Weighted clusters for the spin-1/2 Heisenberg model on a bond-depleted body-centred cubic lattice, J = (1, 1, 1)

Spins 1/2 sit on an infinite body-centred cubic lattice with 1/4 of its bonds removed. Its 3D cell has four sites (A, B1, B2, C), and C(1,1,0) is C shifted by (1,1,0) cells. Each cell's twelve bonds form three symmetry classes:
class 1, J₁ = 1: B1–C, B1–C(1,1,0), B2–C(1,0,1), B2–C(0,1,1) (making sheets)
class 2, J₂ = 1: A–B1(1,0,0), A–B1(0,−1,0), A–B2, A–B2(1,−1,0) (making sheets)
class 3, J₃ = 1: A–B1, A–B1(1,−1,0), A–B2(1,0,0), A–B2(0,−1,0) (making sheets)
H = Σ J Sᵢ·Sⱼ counts each bond once, with ħ = 1. Bound the ground-state energy per site, e.

Bounds are rounded outwards (lower ones down, upper ones up), and a tiny safety margin can shift even round values. Gaps and percentages come from the printed numbers.

Let c₁, c₂, c₃ be the means of ⟨S·S⟩ over each class. Then e = c₁ + c₂ + c₃. Adding angular momenta shows 2c₁ + 2c₂ + 2c₃ ≥ −2 on a six-arm star (B1, A, C, A(−1,0,0), A(0,1,0), A(−1,1,0), C(1,1,0)). Multiplying by 0.5 gives e ≥ −1.0000.

Any state bounds e from above. These repeat a unit along the given cell vectors, perhaps with commuting or disjoint gates on top, so that interval arithmetic can evaluate them on the infinite lattice.
optimized unit | repeated by | e ≤
four unentangled spins | (1,0,0) (0,1,0) (0,0,1) | −0.75 + 10⁻⁶
four spins with 12 commuting gates exp(−iθSᶻSᶻ), one a bond, in local axes | (1,0,0) (0,1,0) (0,0,1) | −0.8815
one 16-site cluster | (2,−1,0) (1,0,1) (0,2,0) | −0.8279
one 16-site cluster joined by four 4-site gates | (2,0,0) (1,0,−1) (0,2,0) | −0.8702

For Anderson's cluster bound, spread one cell's total couplings, 4 for c₁, 4 for c₂ and 4 for c₃, over the matching terms in a cluster, to make an operator W. Averaged over its symmetry copies, ⟨W⟩ = 4e in the ground state, so e ≥ λ/4 for its lowest eigenvalue λ. The weights can be tuned, and other terms added with weights that cancel over equivalent places, since neither changes that average. These are six of 50 clusters tried with tuned weights, each the best trade-off of bound and simplicity in its size range, except V, picked as a weaker contrast:
I, a class-1 bond with three of its eight neighbours and one further site: B1, C, A(−1,0,0), B2, A, A(−1,1,0)
II, B1 with its six neighbours and one further site: B1, A(−1,0,0), A(0,1,0), B2, A, A(−1,1,0), C, C(1,1,0)
III, B1 with its six neighbours and four further sites: B1, A(−1,0,0), A(0,1,0), A, A(−1,1,0), C, C(1,1,0), B1(1,0,0), B1(−1,0,0), B1(0,1,0), B1(0,−1,0)
IV, B1 with its six neighbours and six further sites: B1, A(−1,0,0), A(0,1,0), A, A(−1,1,0), C, C(1,1,0), B1(1,0,0), B1(−1,0,0), B1(0,1,0), B1(0,−1,0), C(1,0,0), C(0,1,0)
V, A with four of its eight neighbours and eight further sites: A, B2, B1(1,0,0), B1(0,−1,0), B2(1,−1,0), A(1,0,0), A(−1,0,0), A(0,1,0), A(0,−1,0), C(0,−1,0), C(0,1,1), C(2,1,0), C(2,−1,1)
VI, B1 with its six neighbours and nine further sites: B1, A(−1,0,0), A(0,1,0), B2, A, A(−1,1,0), C, C(1,1,0), B1(1,1,0), B1(−1,−1,0), B1(1,0,0), B1(−1,0,0), B1(0,1,0), B1(0,−1,0), C(1,0,0), C(0,1,0)

The table has certified lower bounds on e, with the number of free weights in brackets. The gap is from a row's best bound to the best trial state's energy, relative to that energy's magnitude, 0.8815.
cluster | sites | bonds by class | equal weights | tuned weights | added pair terms | added four-site terms | gap | seconds
I | 6 | 1+3+3 | −1.2710 | −1.1720 (2) | none free | none free | 33% | 0.1
II | 8 | 2+4+4 | −1.0582 | −1.0001 (2) | −1.0001 (3) | −1.0001 (9) | 13% | 0.3
III | 11 | 2+6+6 | −1.1757 | −1.0001 (2) | −1.0001 (3) | none free | 13% | 0.4
IV | 13 | 6+6+6 | −1.1034 | −0.9991 (3) | −0.9857 (8) | not run | 12% | 2
V | 13 | 4+4+8 | −1.1156 | none free | none free | none free | 27% | 0.2
VI | 16 | 8+10+8 | −1.1179 | −0.9963 (7) | −0.9840 (16) | not run | 12% | 33
On VI, tuned weights close 51% of the gap from −1.1179 and added pair terms 5.2%. The 11 sites of III beat the 13 of V by 0.1155.

Number the sites of II from 1 to 8. Each row's terms share its weight evenly.
for | terms | equal weight | mean in a ground state of that W | tuned weight
c₁ | 1–7, 1–8 | 4 | −0.420 | 4
c₂ | 1–2, 1–3 | 2 | −0.266 | 4
c₂ | 4–5, 4–6 | 2 | −0.373 | 0
c₃ | 1–5, 1–6 | 2 | −0.266 | 4
c₃ | 2–4, 3–4 | 2 | −0.373 | 0
Equal weights let c₃ be −0.373 on 2–4 but −0.266 on the equivalent 1–5. Tuning gives these two terms the weights 0 and 2.0, and both means become −0.333 in a mixture of the tuned W's lowest states. For total Sᶻ = 1, 2, 3, 4, W's lowest levels are −4.0000, −4.0000, −4.0000, 3.0000, and no other sector goes below the least of them. With these rounded weights, interval Cholesky factorization proves W ≥ −4.0001, so e ≥ −1.0001.

The best lower bound is the table's entry for VI with added pair terms, whose certificate isn't printed. So −0.9840 ≤ e ≤ −0.8815, which is 0.1315 to 0.2340 below the unentangled state's −0.75. Quantum Monte Carlo on 1024 sites at temperature 1/40 gives an uncertified −0.8971 ± 0.0002, 85% of the way from the lower bound to the upper.
uncertified mean | optimum of cluster VI | best trial state | difference × coefficient in e
c₁ | −0.3481 | −0.3177 | 0.0304
c₂ | −0.3233 | −0.2819 | 0.0414
c₃ | −0.3125 | −0.2819 | 0.0306
The last column adds up to 0.1024, which differs from cluster VI's gap of 0.1025 owing to rounding.

Retuning cluster IV, without added terms, at other values of J₃ gives these bounds, beside its uncertified means:
J₃ | e ≥ | c₁ | c₂ | c₃
0.25 | −0.7911 | −0.38 | −0.36 | −0.20
0.5 | −0.8496 | −0.37 | −0.35 | −0.26
0.75 | −0.9202 | −0.35 | −0.34 | −0.30
1.25 | −1.0848 | −0.32 | −0.32 | −0.35
1.5 | −1.1762 | −0.31 | −0.30 | −0.38
2 | −1.3718 | −0.28 | −0.28 | −0.41
Used as a trial state at another J₃, the original ground state has energy e + (c₃)(J₃ − 1), which can't be below that row's bound. Since e ≤ −0.8815, J₃ = 2 gives c₃ ≥ (−1.3718 + 0.8815)/1 ≥ −0.491 and J₃ = 0.25 gives c₃ ≤ (−0.7911 + 0.8815)/(−0.75) ≤ −0.120.